The best shape of cluster for the two-orbital Kanamori model on the square lattice at n = 1

Spin-½ electrons move on an infinite two-dimensional lattice. Each site i also has a second orbital, labelled i′. The bond vectors, in the lattice basis, are (1,0), (0,1). Each site has four bonds.

  H = Σ_bonds [−t T_ij − t′ T_i′j′] + Σ_sites [U d_i + U₂ d_i′ + ε′ n_i′ + U′ n_i n_i′ − J_H(2 S_i·S_i′ + (1/2) n_i n_i′ − P_ii′)],

with T_ij = Σ_σ (c†_iσ c_jσ + h.c.), n_i = n_i↑ + n_i↓, d_i = n_i↑ n_i↓, S_i the spin at i and P_ij = c†_i↑ c†_i↓ c_j↓ c_j↑ + h.c. Here t = 1, t′ = 0.2, U = 2, U₂ = 2, ε′ = 1, U′ = 1 and J_H = 0.5. There is n = 1 electron per site, and e is the ground-state energy per site.

Which of these clusters of four sites gives the highest lower bound on e? Sites are named by position, so 10 is the site at (1,0).
  (a) 01 02 10 11
  (b) 00 01 02 11
  (c) 00 01 10 11

Bounds are rounded outwards (lower ones down, upper ones up), and a tiny safety margin can shift even round values. Gaps come from the printed numbers.

Averaging a ground state over the lattice's symmetries keeps its energy and gives equivalent terms equal means. So if a cluster operator h has the same total coefficient, for each type of term, as one cell of H − μ Σ (n_i + n_i′), then e − μ = ⟨h⟩, which is at least the lowest level λ of h over all sectors of particle number and Sᶻ. Each bound has its own best μ, and a cluster's means refer to a mixture of the lowest states of h with the right density. A cell has two bonds, so with the sites numbered as listed, equal weights are:
cluster | bonds | shape | weight of a bond | of a site
(a) | 12 14 34 | path | 2/3 | 1/4
(b) | 12 23 24 | star | 2/3 | 1/4
(c) | 12 13 24 34 | 4-ring | 1/2 | 1/4

Upper bounds come from trial states. Uncorrelated sites, filled at random so as to minimize just the on-site terms, have energy 0. A Hartree–Fock state in a quadrupled cell (local spins up to 0.19 per orbital, hardly any net spin) gives e ≤ −1.1385. Separate strips holding 4/5 of the bonds, in matrix-product states of bond dimension 50, give e ≤ −0.9508. A gap is the distance from a lower bound to −1.1385, relative to the energy 1.1385 gained over the uncorrelated sites.

Each bound is at its best μ. N lists the particle numbers in one optimal mixture, with uncertified probabilities.
cluster | equal weights | optimized weights | gap | N | seconds
(a) | −2.5267 | −2.3687 | 108% | 4 | 7
(b) | −1.9990 | −1.8745 | 65% | 3 (0.08), 4 (0.84), 5 (0.08) | 9
(c) | −1.6748 | −1.6748 | 47% | 4 | 3

Cluster (c) is best either way. Here a cluster with more bonds always gives the better optimized bound. Reweighting helps (a) most, by 0.1580.

The weights of (a), at μ = 0.14, round to
  h = −(T_12 + T_34)/2 − T_14 − 0.15(T_1′2′ + T_3′4′)/2 − 0.25 T_1′4′ + 0.33(P_11′ + P_44′)/2 + 0.17(P_22′ + P_33′)/2 − 0.58(S_1·S_1′ + S_4·S_4′)/2 − 0.42(S_2·S_2′ + S_3·S_3′)/2 + 1.74(d_1 + d_4)/2 + 0.26(d_2 + d_3)/2 + 0.15(d_1′ + d_4′)/2 + 1.85(d_2′ + d_3′)/2 + 0.88(n_1 n_1′ + n_4 n_4′)/2 − 0.13(n_2 n_2′ + n_3 n_3′)/2 + 0.69(n_1′ + n_4′)/2 + 0.17(n_2′ + n_3′)/2 − 0.44(n_1 + n_4)/2 + 0.3(n_2 + n_3)/2.
With 0, 1, 2, … electrons the lowest levels are about 0.00, −1.38, −2.464, −2.510, −2.509, −2.509, −2.509, −2.16, −1.70, −1.16, −0.56, 0.30, 1.19, 2.35, 3.53, 5.81, 8.44. The proved minimum gives e ≥ −2.5100 + 0.14 = −2.3700. A separate certificate, not shown, has less rounded coefficients, and its own minimum over all particle numbers gives −2.3687.

The weights of (b), at μ = 0.82, round to
  h = −2(T_12 + T_23 + T_24)/3 − 0.4(T_1′2′ + T_2′3′ + T_2′4′)/3 + 0.3(P_11′ + P_33′ + P_44′)/3 + 0.2 P_22′ − S_2·S_2′ + 0.05(d_1 + d_3 + d_4)/3 + 1.95 d_2 + 1.67(d_1′ + d_3′ + d_4′)/3 + 0.33 d_2′ + 0.75 n_2 n_2′ + 0.39(n_1′ + n_3′ + n_4′)/3 − 0.21 n_2′ − 0.01(n_1 + n_3 + n_4)/3 − 0.81 n_2.
The levels are about 0.00, −1.63, −2.692, −2.693, −2.695, −2.696, −2.695, −2.688, −2.63, −2.46, −2.14, −1.55, −0.90, −0.08, 0.81, 2.64, 5.72. The proved minimum gives e ≥ −2.6957 + 0.82 = −1.8757. A separate certificate with less rounded coefficients gives −1.8745.

For (c) the weights, at μ = 0.73, round to
  h = −2(T_12 + T_13 + T_24 + T_34)/4 − 0.4(T_1′2′ + T_1′3′ + T_2′4′ + T_3′4′)/4 + 0.5(P_11′ + P_22′ + P_33′ + P_44′)/4 − (S_1·S_1′ + S_2·S_2′ + S_3·S_3′ + S_4·S_4′)/4 + 2(d_1 + d_2 + d_3 + d_4)/4 + 2(d_1′ + d_2′ + d_3′ + d_4′)/4 + 0.75(n_1 n_1′ + n_2 n_2′ + n_3 n_3′ + n_4 n_4′)/4 + 0.27(n_1′ + n_2′ + n_3′ + n_4′)/4 − 0.73(n_1 + n_2 + n_3 + n_4)/4.
The levels are about 0.00, −1.18, −2.26, −2.33, −2.405, −2.366, −2.26, −1.97, −1.69, −1.24, −0.80, −0.03, 0.75, 1.74, 2.80, 4.39, 6.08. The proved minimum gives e ≥ −2.4048 + 0.73 = −1.6748.

The gap 0.5363 of (c) splits among the terms of H by the difference of their uncertified means:
term | coefficient per site | mean in the bound | in the best trial state | part of the gap
T_ij | −2 | 0.9790 | 0.7850 | 0.3880
d_i | 2 | 0.1449 | 0.2157 | 0.1416
P_ii′ | 0.5 | −0.0172 | 0.0000 | 0.0086
Five smaller terms, not listed, make up −0.0020. These approximate parts add up to 0.5362.

Two shapes can share H, each adding its own λ. Pairing (c) with (b) gains nothing at this precision. No other pair was tried.

Result: −1.6748 ≤ e ≤ −1.1385, a gap of 47%. The lower bound comes from cluster (c), as worked above.

With U, U₂, U′ and J_H set to zero, the optimized bounds become (a) −2.8285, (b) −2.3095 and (c) −2.0001, so the lead is unchanged.